Ising model on the triangular lattice, with J₁, J₂ and Y

The infinite triangular lattice consists of the integer points (x, y), with metric R² = x² + xy + y². Each site has a spin σ = ±1, and H = Σ J σᵢσⱼ + Σ Y σᵢσⱼσₖσₗ, counting each pair once, with couplings labelled by symmetry class. Y acts on every image of the 4-site cluster (0,0), (1,0), (2,0), (0,1) (12 per site).

class | R² | example | pairs per site
1 | 1 | (0,0) to (1,0) | 3
2 | 3 | (0,0) to (1,1) | 3

Bound the ground-state energy per site, E₀, for (J₁, J₂, Y) = (3, −1, 1), (−4, 1, 1), (5, 5, −1), (3, 1, −1) and (−4, −1, 1).

With spatial averages C = ⟨σᵢσⱼ⟩ and U = ⟨σᵢσⱼσₖσₗ⟩, the energy per site is E = 3J₁C₁ + 3J₂C₂ + 12YU. An inequality that holds in every state of a small cluster can be averaged over all the cluster's symmetry images. That makes it a linear constraint on these moments in any configuration, periodic or not. Below, a, b, c, … are the values on a cluster's sites, in order, and brackets give the classes of their pairs. Each step adds a constraint that the last optimum violates, and minimizes E again. The steps were picked from a wider search, with the final certificate known.

For (3, −1, 1), E = 9C₁ − 3C₂ + 12U. Term by term, E ≥ −24 at the moments (C₁, C₂, U) = (−1, 1, −1).
On the equilateral triangle a (0,0), b (1,0), c (0,1) [all pairs in class 1], ⟨(a+b+c)²⟩ = 3 + 6C₁ ≥ 1, as the sum is odd, so L₁ = 1 + 3C₁ ≥ 0. It was −2 at the last optimum; now linear programming gives E ≥ −18 at (−1/3, 1, −1).
On the 4-site cluster a (0,0), b (1,0), c (2,0), d (0,1), add these lines, whose means follow the arrows:
  ad + bc → 2C₁
  abcd → U
Over 2⁴ states the least sum is −1, so L₂ = 1 + 2C₁ + U ≥ 0. It was −2/3; now E ≥ −15 at (0, 1, −1).
On the sites of L₂, add:
  −ab → −C₁
  −cd → −C₂
  abcd → U
Over 2⁴ states the least sum is −1, so L₃ = 1 − C₁ − C₂ + U ≥ 0. It was −1; now E ≥ −12 at (0, 0, −1).
On a (0,−1), b (−1,0), c (0,0), d (1,0), e (0,1), add:
  ab + de → 2C₁
  abcd + abce + acde + bcde → 4U
Over 2⁵ states the least sum is −2, so L₄ = 1 + C₁ + 2U ≥ 0. It was −1; now E ≥ −10 at (−1/3, 1, −1/3).
The certificate is E + 10 = L₁ + 6L₄ + 3(1 − C₂), in which no term is negative. From above, a search of periodic cells suggests σ = +1 only where x − y ≡ 0 mod 3 (3-site √3×√3 cell). Per cell 6 of 9 and 0 of 9 pairs are antiparallel, which matches the optimum, so E₀ = −10.
Relative to the ordering energy (a uniformly random configuration’s energy minus this one’s), 10, the gap went 140%, 80%, 50%, 20%, 0, and dropping one constraint reopens it to 20% (L₄). Dropping just L₁ costs nothing. For general couplings the multipliers are J₁ − 2Y on L₁, 6Y on L₄ and −3J₂ on (1 − C₂). Varying Y alone, the proof holds for 0 ≤ Y ≤ 3/2.

For (−4, 1, 1), E = −12C₁ + 3C₂ + 12U. With L₁ to L₄, E ≥ −27 at (1, −1, −1).
On (0,0), (1,0), (1,1) [ab, bc in class 1; ac in 2], (a−b+c)² ≥ 1 gives L₅ = 1 − 2C₁ + C₂ ≥ 0. It was −2; now E ≥ −99/7 at (3/7, −1/7, −5/7).
On the sites of L₂, add:
  −(ad + bc) → −2C₁
  abcd → U
Over 2⁴ states the least sum is −1, so L₆ = 1 − 2C₁ + U ≥ 0. It was −4/7; now E ≥ −57/5 at (1/5, −3/5, −3/5).
On the sites of L₄, add:
  ad + be → 2C₂
  abcd + abce + acde + bcde → 4U
Over 2⁵ states the least sum is −2, so L₇ = 1 + C₂ + 2U ≥ 0. It was −4/5; now E ≥ −9 at (1/3, −1/3, −1/3).
The certificate is E + 9 = 6L₆ + 3L₇. Take σ = −1 only where y ≡ 0, 1 mod 4 (4-site cell). Per cell 4 of 12 and 8 of 12 pairs are antiparallel, which matches the optimum, so E₀ = −9.
Relative to the ordering energy, 9, the gap went 200%, 57%, 27%, 0, and dropping one constraint reopens it to 33% (L₆) or 27% (L₇). The simpler choice of σ = −1 only where y ≡ 0 mod 2 (2-site cell) has moments (−1/3, −1/3, −1/3), so the certificate's nonzero term is L₆ = 4/3, and it lies 6·(4/3) = 8 above the lower bound.

For (5, 5, −1), E = 15C₁ + 15C₂ − 12U. With L₁ to L₇, E ≥ −32 at (−1/3, −1, 1).
On (2,0), (0,1), (1,2) [all pairs in class 2], (a+b+c)² ≥ 1 gives L₈ = 1 + 3C₂ ≥ 0. It was −2; now E ≥ −22 at (−1/3, −1/3, 1).
On a (1,−1), b (0,0), c (1,0), d (2,0), e (0,1), add:
  ab + ac + be + ce → 4C₁
  2ae + ad + de → 4C₂
  −(abcd + bcde) → −2U
Over 2⁵ states the least sum is −2, so L₉ = 1 + 2C₁ + 2C₂ − U ≥ 0. It was −4/3; now E ≥ −12 at (−1/3, 1/3, 1).
On the sites of L₄, add:
  ad + be → 2C₂
  −(abcd + abce + acde + bcde) → −4U
Over 2⁵ states the least sum is −2, so L₁₀ = 1 + C₂ − 2U ≥ 0. It was −2/3; now E ≥ −10 at (−1/3, 1/9, 5/9).
On a (0,0), b (1,0), c (2,0), d (0,1), e (1,1), add:
  2de + ad + bd + be + ce → 6C₁
  ae + cd → 2C₂
  −(abcd + abce) → −2U
Over 2⁵ states the least sum is −2, so L₁₁ = 1 + 3C₁ + C₂ − U ≥ 0. It was −4/9; now E ≥ −66/7 at (−1/7, −1/7, 3/7).
On a (1,−1), b (0,0), c (1,0), d (2,0), e (0,1), f (1,1), add:
  2ce + ab + bc + be + cf + df + ef → 8C₁
  2bf + ae + de → 4C₂
  −(abcf + acef + bcde + bcdf) − 2(abcd + acdf) → −8U
Over 2⁶ states the least sum is −4, so L₁₂ = 1 + 2C₁ + C₂ − 2U ≥ 0. It was −2/7; now E ≥ −9 at (0, −1/3, 1/3).
The certificate is E + 9 = (3/2)L₈ + 3L₉ + (9/2)L₁₂. Take σ = −1 only at (0,0), (1,0), (1,1), (1,3), with periods (2,0), (−2,4) (8-site cell). Per cell 12 of 24 and 16 of 24 pairs are antiparallel, which matches the optimum, so E₀ = −9.
Relative to the ordering energy, 9, the gap went 256%, 144%, 33%, 11%, 4.8%, 0, and dropping one constraint reopens it to 5.6% (L₉) or 4.8% (L₁₂). Dropping just L₈ costs nothing. As U = 1/3 − (1/3)L₈ + L₉ − L₁₂, any configuration within ε of E₀ has 1/3 − (2/9)ε ≤ U ≤ 1/3 + (1/3)ε.

For (3, 1, −1), E = 9C₁ + 3C₂ − 12U. With L₁ to L₁₂, E ≥ −9 at (0, 1, 1).
On the sites of L₄, add:
  ab + de → 2C₁
  −(abcd + abce + acde + bcde) → −4U
Over 2⁵ states the least sum is −2, so L₁₃ = 1 + C₁ − 2U ≥ 0. It was −1; now E ≥ −6 at (−1/3, 1/3, 1/3).
The certificate is E + 6 = 3L₁₂ + 3L₁₃. Take σ = −1 only where x − y ≡ 0, 1 mod 4 (4-site cell). Per cell 8 of 12 and 4 of 12 pairs are antiparallel, which matches the optimum, so E₀ = −6.
Relative to the ordering energy, 6, the gap went 50%, 0, and dropping one constraint reopens it to 14% (L₁₂) or 50% (L₁₃). For general couplings the multipliers are 2J₁ − 2J₂ + 4Y on L₁₁, 5J₂ − 2J₁ − 4Y on L₁₂ and J₁ − 4J₂ − 4Y on L₁₃. Varying J₂ alone, the proof holds for 2/5 ≤ J₂ ≤ 1.

For (−4, −1, 1), E = −12C₁ − 3C₂ + 12U. With L₁ to L₁₃, E ≥ −51/5 at (1/5, 1/5, −3/5).
On a (0,0), b (1,0), c (2,0), d (0,1), e (1,1), f (0,2), add:
  abcd + abce + abdf + adef + bcef + cdef → 6U
Over 2⁶ states the least sum is −2, so L₁₄ = 1 + 3U ≥ 0. It was −4/5; now E ≥ −9 at (1/3, 1/3, −1/3).
On the centred hexagon a (1,0), b (2,0), c (0,1), d (1,1), e (2,1), f (0,2), g (1,2), add:
  −2(ab + ac + be + cf + eg + fg) − 10(ad + bd + cd + de + df + dg) → −72C₁
  −2(ae + af + bc + bg + cg + ef) → −12C₂
  7(abdf + abdg + acde + acdg + adeg + adfg + bcde + bcdf + bdef + bdfg + cdef + cdeg) → 84U
Over 2⁷ states the least sum is −48, so L₁₅ = 4 − 6C₁ − C₂ + 7U ≥ 0. It was −2/3; now E ≥ −57/7 at (3/7, 3/7, −1/7).
The certificate is E + 57/7 = (12/7)L₃ + (9/7)L₆ + (9/7)L₁₅. Take σ = +1 only where 2x − y ≡ 0 mod 7 (7-site √7×√7 cell). Per cell 6 of 21 and 6 of 21 pairs are antiparallel, which matches the optimum, so E₀ = −57/7.
Relative to the ordering energy, 57/7, the gap went 25%, 11%, 0, and dropping one constraint reopens it to 11% (L₃), 4.9% (L₆) or 11% (L₁₅). As C₂ = 3/7 − (8/7)L₃ + (1/7)L₆ + (1/7)L₁₅, any configuration within ε of E₀ has 3/7 − (2/3)ε ≤ C₂ ≤ 3/7 + (1/9)ε.

The searches whose results were kept took 2 s.